From density inequalities to an energy bound: Ru⁴⁰⁺

Ru⁴⁰⁺ (beryllium-like ruthenium) has 4 electrons and a fixed nucleus, with H = Σᵢ(−½∇ᵢ² − 44/rᵢ) + W (continuum, nonrelativistic, atomic units), where W sums 1/rᵢⱼ over 6 pairs. A state with density ρ has kinetic energy T ≥ K∫ρ^(5/3) with K = 2.235 (Lieb–Thirring, with Frank, Hundertmark, Jex and Nam's constant), and ⟨W⟩ ≥ D(ρ) − C∫ρ^(4/3) with C = 1.68 (Lieb–Oxford), where D is the Hartree energy. Use them to bound Ru⁴⁰⁺'s lowest energy E.

Bounds are rounded outwards (lower ones down, upper ones up). Gaps and percentages come from the printed numbers.

The Hartree–Fock determinant 1s² 2s² ¹S gives E ≤ −2351.6. It has T = 2351.7 against K∫ρ^(5/3) = 1624.9, and a repulsion 35.5 below its Hartree energy against the allowance C∫ρ^(4/3) = 70.7 (ρ spherically averaged). So Lieb–Thirring gives away 726.8, or 31% of T, and Lieb–Oxford 35.2.

Without W, Lieb–Thirring gives E ≥ −1.471 × 44² × 4^(1/3) ≥ −4521, where the exact shells give −44²(2/2 + 2/8) ≥ −2420.0. To keep W, use D(ρ) ≥ ∫Vρ − D(σ), which drops D(ρ − σ) ≥ 0. Here σ is a sum of Gaussians of charges q and radii a, with the potential V = Σq erf(r/a)/r. Then E ≥ 4μ − D(σ) + ∫min[Kρ^(5/3) − Cρ^(4/3) − (44/r − V + μ)ρ], minimized over ρ at each point. With (q, a) = (0.03, 0.0013), (0.2, 0.006), (0.84, 0.018), (2.93, 0.049) and μ = −340, E ≥ −4462. That is still 2042 below the bare shells.

Instead, apply Lieb–Thirring only to a share ε of T, just to tame the concave term, and keep the rest exact. As f(ρ) = εKρ^(5/3) − Cρ^(4/3) ≥ −C²ρ/(4εK), that costs about εT + 4C²/(4εK) = 2351.7ε + 1.26/ε, which suggests ε ≈ 0.023. The full bound is best at ε = 0.023, which leaves 4 electrons in h = −0.4885∇² − 44/r + V − C²/(0.092K), a shift of about 13.7. Then (q, a) = (1.58, 0.022), (2.4, 0.11) gives D(σ) ≤ 104.4 (the unrounded sum of self-energies near 45.3, 20.9 and a cross term near 38.1) and, per electron, the lower bounds 1s² −931.1, 2s² −229.9, so E ≥ −2322.0 − 104.4 = −2426.4.

A better line under f is a tangent to its convex envelope g, taken at the local value of σ: f(ρ) ≥ g(σ) + g′(σ)(ρ − σ). For ε = 0.03, g = f above ρ = (C/(2εK))³ = 1966, where the determinant has about 1.4 electrons. Now h = −0.485∇² − 44/r + V + g′(σ), with (q, a) = (0.2, 0.011), (1.44, 0.025), (2.33, 0.11). The tables give its terms at a few radii (adding V's parts as rounded), and then its filled levels beside the unscreened ones.

r | σ | V | g′(σ)
0.02 | 10000 | 9.9 + 53.4 + 23.6 = 86.9 | 3.61
0.05 | 559 | 4.0 + 28.7 + 22.4 = 55.1 | −10.5
0.1 | 138 | 2.0 + 14.4 + 18.7 = 35.1 | −10.5
0.2 | 11.5 | 1.0 + 7.2 + 11.5 = 19.7 | −10.5

subshell | electrons | −44²/(1.94n²) | determinant's orbital energy | level ≥
1s | 2 | −998 | −924 | −924.2
2s | 2 | −249 | −218 | −227.2

With D(σ) ≤ 104.5 (the unrounded sum of self-energies near 1.45, 33.1, 19.7 and cross terms near 11.9, 4.76, 33.6) and ∫[σg′(σ) − g(σ)] ≤ 13.3, E ≥ −2302.8 − 104.5 − 13.3 = −2420.6. Other shares, with σ refitted, give:

ε | constant shift: E ≥ | tangent: E ≥ | gain
0.007 | −2513.3 | −2513.2 | 0.1
0.01 | −2466.2 | −2466.1 | 0.1
0.06 | −2485.5 | −2434.6 | 50.9
0.1 | −2586.6 | −2465.1 | 121.5

Evaluating each step in the determinant splits the gap (uncertified):

step | constant, ε = 0.023 | tangent, ε = 0.03
Lieb–Oxford | 35.20 | 35.20
Lieb–Thirring on εT | 16.72 | 21.80
replacing f by a line | 21.62 | 11.03
D(ρ − σ) | 0.13 | 0.03
the rest (orbital relaxation, mesh and rounding) | 1.13 | 0.94

The pointwise, constant and tangent bounds miss the determinant by 90%, 3.2% and 2.9% of its energy. In the last, Lieb–Oxford causes 51% of the gap. With only 4 electrons, −2420.6 is 0.6 below the bound with no repulsion at all. Onsager's smearing, which needs no share of T, gives the best bound, E ≥ −2376.1. The pointwise, constant and tangent bounds took 0.4, 0.4 and 1 seconds, but the constant one started from the σ of Onsager's bound, which took 0.6.